Freezing one spin at a time: a lower bound for a 12-site piece of the triangular lattice in the attractive Hubbard model

The sites, with one orbital each, lie on a triangular grid:

   1       2
 3   4   5   6
           7   8
 9  10  11
      12

The 16 nearest-neighbour bonds are 3–4–5–6–7–8, 9–10–11–12, 1–3, 1–4, 2–5, 2–6, 5–7, 6–8, 7–11 and 10–12. The Hamiltonian is H = −t Σ hᵢⱼ + Σ εᵢnᵢ + U Σ nᵢ↑nᵢ↓, where hᵢⱼ = Σσ (c†ᵢσ cⱼσ + h.c.) hops along a bond. Here t = 1 and U = −2, so energies are in units of t. The site energy εᵢ is 3 on site 11, and 0 elsewhere.

We bound E₀, the lowest energy of this finite lattice model with eight electrons, from below using only 12×12 matrices.

Bounds are rounded outwards (lower ones down, upper ones up), unless marked “about”. Gaps and percentages come from the printed numbers.

The one-electron levels are −3.0930, −2.0365, −1.7484, −0.6700, −0.1300, 0.2332, 0.9124, 1, 1.3958, 1.4609, 1.9190 and 3.7565, so eight free electrons close a shell below a gap of 0.5400. Minimizing the one-body part and the interaction separately gives about −23.10. From above, the best determinant found gives −18.134 and a Lanczos vector of spin 0 over 245,025 determinants gives E₀ ≤ −18.734, a correlation energy of 0.600.

Every multiplet has a state with four electrons of each spin. Write H = H↑ + H↓, where H↑ has the up spins' one-body terms and half of the interaction. The down electrons don't move in H↑ (a Falicov–Kimball model), so its minimum is found by freezing them on four sites, lowering those by 1, and filling the lowest four levels. H↓ has the same minimum. There are 495 patterns, in 375 symmetry classes, and all were bounded in interval arithmetic in 0.02 s. These are the lowest eight and the highest two. A bond is cut if just one of its ends holds a frozen electron.

frozen on | equivalent patterns | bonds cut | moving electrons there | energy ≥
{2, 4, 7, 10} | 1 | 12 | 2.42 | −9.6072
{4, 5, 8, 10} | 1 | 10 | 2.35 | −9.5759
{2, 4, 8, 10} | 1 | 10 | 2.33 | −9.5757
{1, 5, 8, 10} | 2 | 11 | 2.38 | −9.5753
{1, 2, 7, 10} | 2 | 11 | 2.36 | −9.5622
{1, 2, 8, 10} | 2 | 9 | 2.28 | −9.5352
{2, 5, 8, 10} | 1 | 9 | 2.13 | −9.4904
{2, 7, 8, 10} | 1 | 9 | 2.12 | −9.4881
{1, 3, 6, 11} | 1 | 9 | 1.34 | −8.7446
{1, 3, 4, 11} | 1 | 4 | 1.31 | −8.7328

With {2, 4, 7, 10} frozen, the filled levels are −3.511, −2.474, −2.287 and −1.336, and the next is −0.157. No pattern cuts more than its 12 bonds. Before rounding, the filled levels add up to the table's first energy, so E₀ ≥ 2×(−9.6072) = −19.2144. That closes 89% of the distance from −23.10 to the upper bound and leaves 80% of the correlation energy.

Nothing yet makes the frozen and the moving electrons share one density, as the two spins do at Sᶻ = 0 in any multiplet. Adding Σ wᵢ(nᵢ↑ − nᵢ↓) to H↑ and subtracting it from H↓ leaves H unchanged, and keeps the halves mirror images. A moving electron now pays wᵢ and a frozen one −wᵢ. The table gives mean densities per spin and site for the pattern above, each rounded on its own, and tuned values of w, with w₁ = 0.

equivalent sites | frozen | moving | trial state | w
1, 3 | 0 | 0.23 | 0.32 | 0
2 | 1 | 0.69 | 0.47 | −0.06
4 | 1 | 0.51 | 0.37 | −0.06
5 | 0 | 0.25 | 0.38 | −0.06
6 | 0 | 0.26 | 0.28 | 0.09
7 | 1 | 0.58 | 0.38 | −0.04
8 | 0 | 0.22 | 0.47 | −0.06
9 | 0 | 0.12 | 0.12 | 0.17
10 | 1 | 0.63 | 0.54 | −0.2
11 | 0 | 0.07 | 0.07 | 0.29
12 | 0 | 0.20 | 0.28 | −0.01

lowest patterns now | bonds cut | filled levels' sum ≥ | Σw over the pattern | energy ≥
{1, 5, 8, 10} | 11 | −9.7614 | −0.32 | −9.4414
{1, 2, 7, 10} | 11 | −9.7412 | −0.3 | −9.4412
{2, 4, 7, 10} | 12 | −9.8011 | −0.36 | −9.4411
{1, 2, 7, 9} | 9 | −9.3702 | 0.07 | −9.4402
{2, 4, 7, 9} | 10 | −9.4302 | 0.01 | −9.4402
{4, 6, 9, 12} | 10 | −9.2489 | 0.19 | −9.4389

So E₀ ≥ 2×(−9.4414) = −18.8828, and the gap shrinks by 69%, to 25% of the correlation energy. For other U and electron numbers N the same steps give:

U | N | a lowest pattern at w = 0 | bonds cut | E₀ ≥ | with tuned w | E₀ ≤ (determinant)
−4 | 8 | {2, 4, 7, 10} | 12 | −24.580 | −24.185 | −22.214
0.5 | 8 | {6, 9, 11, 12} | 8 | −14.688 | −14.420 | −14.363
2 | 8 | {1, 6, 9, 11} | 10 | −13.668 | −12.917 | −12.208
4 | 8 | {1, 6, 9, 11} | 10 | −12.728 | −11.737 | −10.004
8 | 8 | {2, 7, 9, 11} | 8 | −11.780 | −10.478 | −7.449
16 | 8 | {9, 10, 11, 12} | 1 | −11.002 | −9.582 | −6.103
−2 | 2 | {6} | 4 | −6.824 | −6.693 | −6.590
−2 | 4 | {4, 6} | 7 | −11.834 | −11.621 | −11.357
−2 | 6 | {4, 6, 10} | 10 | −16.441 | −16.013 | −15.612
−2 | 10 | {2, 4, 7, 9, 12} | 12 | −21.353 | −20.985 | −20.236
−2 | 12 | {2, 5, 7, 8, 9, 12} | 9 | −22.920 | −22.444 | −21.728
−2 | 14 | {1, 2, 4, 7, 8, 9, 12} | 12 | −23.718 | −23.223 | −22.430